27 particles with the inverse-cube repulsion 1/r³ in a periodic 2D cell

27 identical classical particles lie in a periodic cell of area 27, which is a 1 : 2 rectangle. They and their images interact by v(r) = 1/r³. Enclose e₀, the least value of the energy per particle e.

Bounds, including those on the frustration, are rounded outwards (lower ones down, upper ones up). Gaps come from the printed bounds.

The edges are 3.674, 7.348, and the wave exp(2πik·x) with indices (n₁ n₂) has k² = q/54, where q = 4n₁² + n₂². Take Ewald's split v = s + w with s = ∫ exp(−τr²) τ^(1/2) dτ/Γ(3/2) over τ > π, and let a hat denote the Fourier transform. Then e = b + ½ Σ s(r) + ½ Σ m ŵ(k). The first sum is over a particle's partners and images, averaged over particles, and the second over k ≠ 0, with m = |Σ exp(2πik·x)|²/729. The constant is b = [ŵ(0) − w(0)]/2 = 4.18879. Both sums are nonnegative, so e₀ ≥ 4.188.

A Bravais lattice fits if its reciprocal basis has integer indices with determinant ±27. The best found are:
basis | q | first three r (partners) | ½ Σ s | ½ Σ m ŵ | e, at most
(1 7) (4 1) | 53, 65 | 0.991 (2), 1.097 (2), 1.155 (2) | 0.1744 | 0.1122 | 4.4754
(3 4) (3 −5) | 52, 61 | 0.981 (2), 1.063 (2), 1.225 (2) | 0.18621 | 0.11851 | 4.4936
(3 3) (3 −6) | 45, 72 | 0.913 (2), 1.155 (2), 1.225 (2) | 0.243 | 0.146 | 4.578
(3 −3) (1 8) | 45, 68 | 0.913 (2), 1.122 (2), 1.284 (2) | 0.246 | 0.148 | 4.583
None of 304 numerical descents beats the first.

Following Delsarte and Yudin, move a function g(x) = Σ g_k cos(2πk·x)/27 from the first sum to the second. Both stay nonnegative if g lies below s summed over images and g_k ≥ −ŵ(k), and the bound rises by [g₀ − g(0)]/2. Linear programs find g, and Taylor bounds on boxes prove the inequality. Gaps are relative to the 0.287 between b and the upper bound. Unused waves have g_k = 0, so their ½ Σ m ŵ is dropped, which is listed for the best trial on the same scale. The relaxed (dual) optimum can give an unused wave an impossible m ≤ −0.002, and the first with k² < 5.5 is named.
q up to | waves | lower bound | gap | dropped | violated | seconds
17 | 28 | 4.218 | 90% | 39% | m(1 4) = −0.36 | 0.1
36 | 54 | 4.318 | 55% | 39% | m(3 1) = −0.16 | 0.2
53 | 88 | 4.340 | 47% | 16% | m(4 1) = −0.052 | 0.3
117 | 190 | 4.4494 | 9.1% | under 0.1% | m(0 11) = −0.017 | 0.4
181 | 286 | 4.4518 | 8.2% | under 0.1% | m(4 11) = −0.10 | 0.6
272 | 436 | 4.4520 | 8.2% | under 0.1% | m(7 9) = −0.028 | 0.9
So 4.4520 ≤ e₀ ≤ 4.4754.

Some waves of the best certificate, with m averaged over those related by symmetry (uncertified; 0 means zero within the solvers' tolerance):
indices | number | q | k | ŵ | ŵ + g_k | m, relaxed | m, trial
(0 1) | 2 | 1 | 0.136 | 7.92 | 8.40 | 0 | 0
(0 2) | 2 | 4 | 0.272 | 4.64 | 4.98 | 0 | 0
(1 0) | 2 | 4 | 0.272 | 4.64 | 4.99 | 0 | 0
(1 6) | 4 | 40 | 0.861 | 0.174 | 0.0672 | 0 | 0
(3 2) | 4 | 40 | 0.861 | 0.174 | 0.0560 | 0 | 0
(2 5) | 4 | 41 | 0.871 | 0.161 | 0.0546 | 0 | 0
(3 3) | 4 | 45 | 0.913 | 0.119 | 0.021 | 0 | 0
(0 7) | 2 | 49 | 0.953 | 0.0889 | 0.016 | 0 | 0
(2 6) | 4 | 52 | 0.981 | 0.0715 | 0 | 0.14 | 0
(3 4) | 4 | 52 | 0.981 | 0.0715 | 0.0010 | 0 | 0
(1 7) | 4 | 53 | 0.991 | 0.0665 | 0 | 0.049 | 0.50
(3 5) | 4 | 61 | 1.063 | 0.0375 | 0 | 0.11 | 0
(0 8) | 2 | 64 | 1.089 | 0.0304 | 0 | 0.054 | 0
(4 0) | 2 | 64 | 1.089 | 0.0304 | 0 | 0.67 | 0
(2 7) | 4 | 65 | 1.097 | 0.0283 | 0 | 0.71 | 0
(4 1) | 4 | 65 | 1.097 | 0.0283 | 0 | 0.13 | 0.50
(1 8) | 4 | 68 | 1.122 | 0.0230 | 0.0011 | 0 | 0
(4 2) | 4 | 68 | 1.122 | 0.0230 | 0 | 0.015 | 0
(3 6) | 4 | 72 | 1.155 | 0.0174 | 0.0087 | 0 | 0.50
(4 3) | 4 | 73 | 1.163 | 0.0162 | 0.0022 | 0 | 0
Over all waves, and from unrounded values, the trial's ½ Σ (ŵ + g_k) m is 37% of the gap, with 37% from (3 6), and its pairs' s − g is the rest.

The infinite triangular crystal has e = 4.44637. This cell provably frustrates it, by between 0.0056 and 0.030 per particle.